Temple and Lehmann bounds for a string-breaking potential for strangeonium in the p wave

In the continuum in three dimensions, H = −2∇² + V(r), in GeV and GeV⁻¹, for two quarks of mass 0.5, with V(r) = −0.5/r + (1 − e^(−0.2r)). Bound the lowest level E with ℓ = 1, using N-term polynomials in r times r² e^(−0.3r) or in r² times r² e^(−0.02r²) as reduced radial functions. Errors are relative to the binding energy below V(∞) = 1.

Bounds are rounded outwards (lower ones down, upper ones up), and Temple's parameter ρ is rounded down. Errors and the gap come from the printed numbers.

Temple's bound, E ≥ ⟨H⟩ − σ²/(ρ − ⟨H⟩) with σ² = ⟨H²⟩ − ⟨H⟩², follows from (H − E)(H − ρ) ≥ 0. It needs a ρ above ⟨H⟩ and no higher than the rest of this sector's spectrum. Interval arithmetic shows V + 4/r² ≥ 0.98333 + 0.03022848/sinh²(0.12r) − 0.54531072 sech²(0.12r). That Pöschl–Teller potential, a constant plus 2[α²s(s − 1)/sinh²(αr) − α²b(b + 1) sech²(αr)] with α = 0.12, s = 1.64 and b = 3.88, adds 2[−α²(b − s − 2n)²] to that constant for n nodes. It therefore has its second level at 0.98333 + 2[−(0.12·0.24)²] ≈ 0.9817, so take ρ = 0.981. For reference, node counting gives 0.86525545 < E < 0.86525546. The tables give the N-term Ritz upper bound, that state's variance and Temple bound, and Lehmann's lower bound. Brackets give errors from the middle of the node count's interval.

For u = r² e^(−0.3r), Hu/u = 1.9/r + 0.82 − e^(−0.2r). ⟨1/r⟩ = 3/20 = 0.15 and ⟨e^(−0.2r)⟩ = 243/1024 = 0.2373046875, so ⟨H⟩ ≈ 0.867695313. The square is 3.61/r² + 3.116/r + 0.6724 − 3.8e^(−0.2r)/r − 1.64e^(−0.2r) + e^(−0.4r), so ⟨H²⟩ ≈ 0.10830000 + 0.46740000 + 0.67240000 − 0.18035156 − 0.38917969 + 0.07776000 ≈ 0.75632875 and σ² ≈ 0.00343359. Temple subtracts 0.00343359/0.113305 ≈ 0.03030.
With u normalized and ru added, the matrices of 1, H and H² are S ≈ [[1, 8.33333], [8.33333, 83.3333]], H ≈ [[0.867695, 7.25018], [7.25018, 75.043]] and G ≈ [[0.756329, 6.29642], [6.29642, 68.0613]]. From the unrounded entries, Ritz's equation is λ² − 1.90905λ + 0.903555 ≈ 0. Lehmann's bound, the best Temple bound in the span, is the root below ρ of det(G − ρH − λ(H − ρS)), here λ² − 2.55287λ + 1.45464 ≈ 0.
N | Ritz | its σ² | its Temple bound | Lehmann
1 | 0.8677 (1.8%) | 0.00343 | 0.837 (21%) | 0.837 (21%)
2 | 0.8676 (1.7%) | 0.00414 | 0.831 (25%) | 0.8585 (5.0%)
3 | 0.86624 (0.73%) | 0.00160 | 0.852 (9.8%) | 0.8614 (2.9%)
4 | 0.86545 (0.14%) | 0.000255 | 0.8632 (1.5%) | 0.86486 (0.29%)
6 | 0.8652576 (0.0016%) | 0.0000147 | 0.86513 (0.093%) | 0.865188 (0.050%)
8 | 0.8652568 (0.0010%) | 8.48×10⁻⁶ | 0.865183 (0.054%) | 0.865238 (0.013%)
At N = 8 (70 ms), the Ritz state's innermost 1% of probability carries 85% of σ², and its outermost 1% carries 1%. The node count's ρ = 0.986 would take Lehmann's bound to 0.865239 (0.012%).

For u = r² e^(−0.02r²), Hu/u = −0.5/r + 1.4 − 0.0032r² − e^(−0.2r). ⟨1/r⟩ = 4/(15√π) ≈ 0.1504506, ⟨r²⟩ = 62.5 and ⟨e^(−0.2r)⟩ ≈ 0.2483406, so ⟨H⟩ ≈ 0.8764341. The square is 0.25/r² − 1.4/r + 1.96 + 0.0032r − 0.00896r² + 0.00001024r⁴ + e^(−0.2r)/r − 2.8e^(−0.2r) + 0.0064r²e^(−0.2r) + e^(−0.4r), so ⟨H²⟩ ≈ 0.0066667 − 0.2106308 + 1.9600000 + 0.0240721 − 0.5600000 + 0.0560000 + 0.0444021 − 0.6953538 + 0.0737482 + 0.0751446 ≈ 0.7740491 and σ² ≈ 0.0059124. Temple subtracts 0.0059124/0.10457 ≈ 0.05654.
Adding r²u gives S ≈ [[1, 62.5], [62.5, 5468.75]], H ≈ [[0.876434, 54.7156], [54.7156, 5124.97]] and G ≈ [[0.774049, 48.2472], [48.2472, 4901.23]]. From the unrounded entries, Ritz's equation is λ² − 1.97025λ + 0.958658 ≈ 0. Lehmann's is λ² − 2.05290λ + 1.01096 ≈ 0.
N | Ritz | its σ² | its Temple bound | Lehmann
1 | 0.8765 (8.3%) | 0.00591 | 0.819 (34%) | 0.819 (34%)
2 | 0.8765 (8.3%) | 0.00591 | 0.819 (34%) | 0.819 (34%)
3 | 0.8672 (1.4%) | 0.00218 | 0.848 (13%) | 0.850 (11%)
4 | 0.8671 (1.4%) | 0.002062 | 0.848 (13%) | 0.851 (11%)
6 | 0.86575 (0.37%) | 0.000945 | 0.8575 (5.8%) | 0.8586 (4.9%)
8 | 0.86544 (0.14%) | 0.000521 | 0.8609 (3.2%) | 0.8614 (2.9%)
At N = 8 (1.4 s), the Ritz state's innermost 1% of probability carries 60% of σ², and its outermost 1% carries 4%.

With ρ = 0.981, the tables give at best 0.865238 ≤ E ≤ 0.8652568, a gap of 0.014%.